A nuclear rotor with two frozen quasiparticles at spin 9: bounds from sums of squares

A rigid core with rotational constants a_k = 4, 1, 4 carries a fixed angular momentum j = (11/2, 0, 11/2). Its energy is Σ a_k (S_k − j_k)², less the constant 242. On the 19 states of S = 9, with [S_x, S_y] = iS_z,
H = 4 S_x² + S_y² + 4 S_z² − 44 S_x − 44 S_z.
Bound the lowest eigenvalue E.

Bounds are rounded outwards (lower ones down, upper ones up). Gaps and percentages come from the printed numbers, unless stated otherwise.

A coherent state along the unit vector n has ⟨S_x²⟩ = 76.5 n_x² + 4.5, so ⟨H⟩ = 306 n_x² + 76.5 n_y² + 306 n_z² − 396 n_x − 396 n_z + 40.5. At n = (√0.4959, 0, 0.71), E ≤ −213.52. At the unrounded minimum the curvatures of ⟨H⟩/S are 11.23 and 62.23, so harmonic fluctuations would lower its −213.529 by (√62.23 − √11.23)²/4, to −218.676 (uncertified). With m the projection on the unrounded best n, the states m = 8 and 7 lie 36.7 and 76.5 above m = 9, and |⟨9|H|7⟩| ≈ 18.6. Mixing m ≥ 7 gives E ≤ −217.793, m ≥ 5 gives E ≤ −218.329 and m ≥ 1 gives E ≤ −218.374.

Berezin–Lieb. H is an integral over coherent-state projectors, which resolve the identity, of a function found by S_x → 10 n_x and S_x² → 10·10.5 n_x² − 5. So E is at least that function's minimum on the sphere. The function is 420 n_x² + 105 n_y² + 420 n_z² − 440 n_x − 440 n_z − 45. Adding −105 (n² − 1) and completing squares, E ≥ −45 + 105 − 220²/315 − 220²/315 ≥ −247.31.

Real squares. Adding −0.7 times the Casimir S_x² + S_y² + S_z² = 90 gives H − 63 = 3.3 S_x² + 0.3 S_y² + 3.3 S_z² − 44 S_x − 44 S_z. Completing each square, E ≥ 63 − 22²/3.3 − 22²/3.3 ≥ −230.34. Equality would need the sharp values S_x ≈ 6.67, S_y = 0 and S_z ≈ 6.67, against ΔS_x ΔS_y ≥ |⟨S_z⟩|/2 ≈ 3.335.

Complex squares are positive too, and bring in the commutators:
A = 3.47 S_x + 0.9 iS_y − 21.55, A†A = 12.0409 S_x² + 0.81 S_y² − 149.557 S_x − 3.123 S_z + 464.4025,
B = 3.47 S_z − 0.9 iS_y − 21.55, B†B = 0.81 S_y² + 12.0409 S_z² − 3.123 S_x − 149.557 S_z + 464.4025.
With −0.53 times the Casimir,
H − 47.7 = 3.47 S_x² + 0.47 S_y² + 3.47 S_z² − 44 S_x − 44 S_z = A†A/3.47 + B†B/3.47 + r S_y² − 21.55²/3.47 − 21.55²/3.47,
where r = 0.47 − 0.9²/3.47 − 0.9²/3.47 ≈ 0.0031 > 0. So E ≥ 47.7 − 21.55²/3.47 − 21.55²/3.47 ≥ −219.97.

Diagonalization gives E ≤ −218.37465, which is about 4.85 below the best coherent state's −213.529. Gaps are shares of that 4.85. The ground state's unrounded moments give ⟨A†A/3.47⟩ ≈ 0.78, ⟨B†B/3.47⟩ ≈ 0.78 and ⟨r S_y²⟩ ≈ 0.029. The harmonic estimate is too low by 6.2%. The best sums of squares of polynomials of degree d in the spin give these bounds, beside the (uncertified) moments of their dual solutions. Each row has its own certificate, which isn't printed, so d = 1 can beat the rounded squares above.
d | operators | E ≥ | gap | ⟨S_x²⟩ | ⟨S_y²⟩ | ⟨S_z²⟩ | ⟨S_x⟩ | ⟨S_z⟩ | time
1 | 4 | −219.92593 | 32% | 39.11 | 11.77 | 39.11 | 6.19 | 6.19 | 10 ms
2 | 9 | −218.37501 | 0.0074% | 40.44 | 9.12 | 40.44 | 6.26 | 6.26 | 40 ms
exact | – | −218.37466 | – | 40.44 | 9.12 | 40.44 | 6.26 | 6.26 | –

For other spins, with the linear terms multiplied by S/9, the energy, that scale and each method's gap are below. The row S = 9 uses the figures above, and the others unrounded ones.
S | E ≤ | scale | Berezin–Lieb | real squares | d = 1 | d = 2
2 | −7.26 | 0.613 | 1532% | 435% | 147% | ≤0.01%
9/2 | −49.77 | 2.01 | 791% | 299% | 62% | ≤0.01%
9 | −218.37 | 4.85 | 597% | 247% | 32% | 0.0074%
18 | −909.96 | 10.9 | 535% | 217% | 17% | ≤0.01%
36 | −3709.67 | 23.2 | 501% | 200% | 8.9% | ≤0.01%